Moment hierarchy for the spin-1/2 XXZ model on the honeycomb lattice with third-neighbour bonds, J = (1, 0.8), Δ = 0.5

Spins 1/2 with Pauli matrices X, Y, Z sit on the infinite honeycomb lattice with third-neighbour bonds. Its 2D cell has two sites (A1, A2), and A2(−1,0) is A2 shifted by (−1,0) cells. Each cell's six bonds form two symmetry classes:
class 1, J₁ = 1: A1–A2, A1–A2(−1,0), A1–A2(0,−1) (first neighbours, making a connected net)
class 2, J₂ = 0.8: A1–A2(1,−1), A1–A2(−1,1), A1–A2(−1,−1) (third neighbours, making separate nets)
H = Σ J (XᵢXⱼ + YᵢYⱼ + Δ ZᵢZⱼ) counts each bond once, with Δ = 0.5. Bound the ground-state energy per site, e.

Bounds and proved ranges are rounded outwards (lower ends down, upper ends up). Gaps and percentages come from the printed numbers.

Let t₁, t₂ be the means of ⟨XX + YY⟩ over each class and z₁, z₂ those of ⟨ZZ⟩ over each class. Then e = 1.5 t₁ + 1.2 t₂ + 0.75 z₁ + 0.6 z₂. Averaged over spin rotations about z, a bond has ⟨XX⟩ = ⟨YY⟩ = t/2. One bond splits into blocks with ZZ = −1 and 1, with levels −2.5, 1.5, 0.5 in class 1; −2, 1.2, 0.4 in class 2. Term by term, e ≥ −(3/2) × 2.5 − (3/2) × 2 = −6.7500.

Any state bounds e from above. These repeat a unit along the given cell vectors, perhaps with commuting or disjoint gates on top, so that interval arithmetic can evaluate them on the infinite lattice.
optimized unit | repeated by | e ≤
two unentangled spins | (1,0) (0,1) | −2.7 + 10⁻⁶
two spins with 6 commuting gates exp(−iθSᶻSᶻ), one a bond, in local axes | (1,0) (0,1) | −2.9900
one 16-site cluster | (3,−2) (1,2) | −2.9182
one 16-site cluster joined by four 4-site gates | (2,0) (2,−4) | −2.9909

The matrix ⟨P†Q⟩ over any list of operators is positive semidefinite in every state. A ground state averaged over symmetries keeps its energy, so entries can be equated under translations and 12 point operations, and many vanish or coincide by spin symmetries and time reversal. Optimizing over the remaining entries, or moments, is a semidefinite program, whose dual certificate is verified in interval arithmetic. The list is centred on A1, with 1 included, and reach is the sum of an operator's sites' distances from the centre, in bonds. For example, with A1, A2, A2(1,−1), A2(−1,0) as sites 0 to 3, the matrix's real part includes
P \ Q | X₀ | X₁ | X₂ | iZ₀Y₂ | iZ₀Y₃
X₀ | 1 | (1/2)t₁ | (1/2)t₂ | (1/2)t₂ | (1/2)t₁
X₁ | (1/2)t₁ | 1 | ⟨X₁X₂⟩ | 0 | 0
X₂ | (1/2)t₂ | ⟨X₁X₂⟩ | 1 | −z₂ | 0
iZ₀Y₂ | (1/2)t₂ | 0 | −z₂ | 1 | ⟨Y₂Y₃⟩
iZ₀Y₃ | (1/2)t₁ | 0 | 0 | ⟨Y₂Y₃⟩ | 1

rung | operators added (how many) | moments | e ≥ | relative gap to −2.9909 | uncertified t₁, t₂, z₁, z₂ | seconds
1 | X, Y, Z to reach 1 (21); H's own bond strings to reach 1 (18) | 10 | −3.4852 | 17% | −1.12, −1.09, −0.38, −0.34 | <0.1
2 | X, Y, Z to reach 2 (75) | 32 | −3.4852 | 17% | −1.12, −1.09, −0.38, −0.34 | <0.1
3 | other Pauli strings on bonds to reach 3 (216) | 282 | −3.1703 | 6.0% | −1.11, −1.05, −0.21, −0.16 | 0.4
4 | products of spins two steps apart to reach 2 (297) | 1199 | −3.1246 | 4.5% | −1.10, −1.03, −0.19, −0.14 | 2
5 | three-spin products to reach 2 (405) | 1199 | −3.1172 | 4.2% | −1.10, −1.03, −0.19, −0.14 | 4
6 | X, Y, Z to reach 4 (291); other Pauli strings on bonds to reach 5 (684) | 4385 | −3.0734 | 2.8% | −1.09, −1.02, −0.18, −0.14 | 46
Three-spin products live on connected triples.

Starting from rung 5's −3.1172, each group of operators is either dropped or extended by one shell, and the extensions' gains were used to choose rung 6:
operators | e ≥ if dropped | next reach (how many) | moments | e ≥ if extended
X, Y, Z | −3.1357 | 3 (165) | 1728 | −3.0908
H's own bond strings | −3.1172 | 3 (108) | 1686 | −3.1170
other Pauli strings on bonds | −3.1425 | 5 (684) | 2634 | −3.0897
products of spins two steps apart | −3.1353 | not run | – | –
three-spin products | −3.1246 | not run | – | –
Dropping other Pauli strings on bonds costs most, 0.0253 or 20% of that rung's gap. Of the extensions that were run, that of other Pauli strings on bonds gains most, 0.0275 or 22% of that rung's gap.

Rung 6 raises the −6.7500 found by hand to −3.0734, with a separate certificate that isn't printed. So −3.0734 ≤ e ≤ −2.9909, which is 0.2909 to 0.3734 below the unentangled state's −2.7. Quantum Monte Carlo on 968 sites at temperature 1/10 gives an uncertified −3.0356 ± 0.0010, 46% of the way from the lower bound to the upper. Minimizing and maximizing a mean under rung 5 and e ≤ −2.9909 bounds it too.
symmetry-averaged mean | rung 6, uncertified | best trial state | proved range
t₁ | −1.089 | −1.071 | −1.163 to −0.925
t₂ | −1.015 | −0.999 | −1.143 to −0.816
z₁ | −0.185 | −0.160 | not run
z₂ | −0.139 | −0.110 | −0.302 to −0.004
XX on A1–A1(1,0) (2 steps) | 0.458 | not run | 0.359 to 0.523
XX on A1–A1(1,1) (2 steps) | 0.433 | not run | 0.303 to 0.526
XX on A1–A2(1,0) (3 steps) | −0.435 | not run | −0.533 to −0.297
XX on A1–A2(2,−1) (3 steps) | −0.428 | not run | not run
XX on A1–A1(2,1) (4 steps) | 0.426 | not run | not run

At other values of Δ, rung 5 and a state with commuting gates, its repeating unit and angles chosen afresh for each row, give these bounds, beside the rung's uncertified means:
Δ | e ≥ | e ≤ | relative gap | t₁ | t₂ | z₁ | z₂ | XX on A1–A1(1,0)
−0.1 | −2.8885 | −2.8086 | 2.8% | −1.10 | −1.06 | −0.13 | −0.10 | 0.50
0.1 | −2.9549 | −2.8604 | 3.3% | −1.10 | −1.05 | −0.15 | −0.11 | 0.49
0.3 | −3.0309 | −2.9211 | 3.8% | −1.10 | −1.04 | −0.17 | −0.13 | 0.48
0.7 | −3.2152 | −3.0663 | 4.9% | −1.09 | −1.01 | −0.22 | −0.16 | 0.45
0.9 | −3.3305 | −3.1494 | 5.8% | −1.05 | −0.96 | −0.28 | −0.21 | 0.41
1.3 | −3.9873 | −3.9053 | 2.1% | −0.45 | −0.35 | −0.83 | −0.81 | 0.07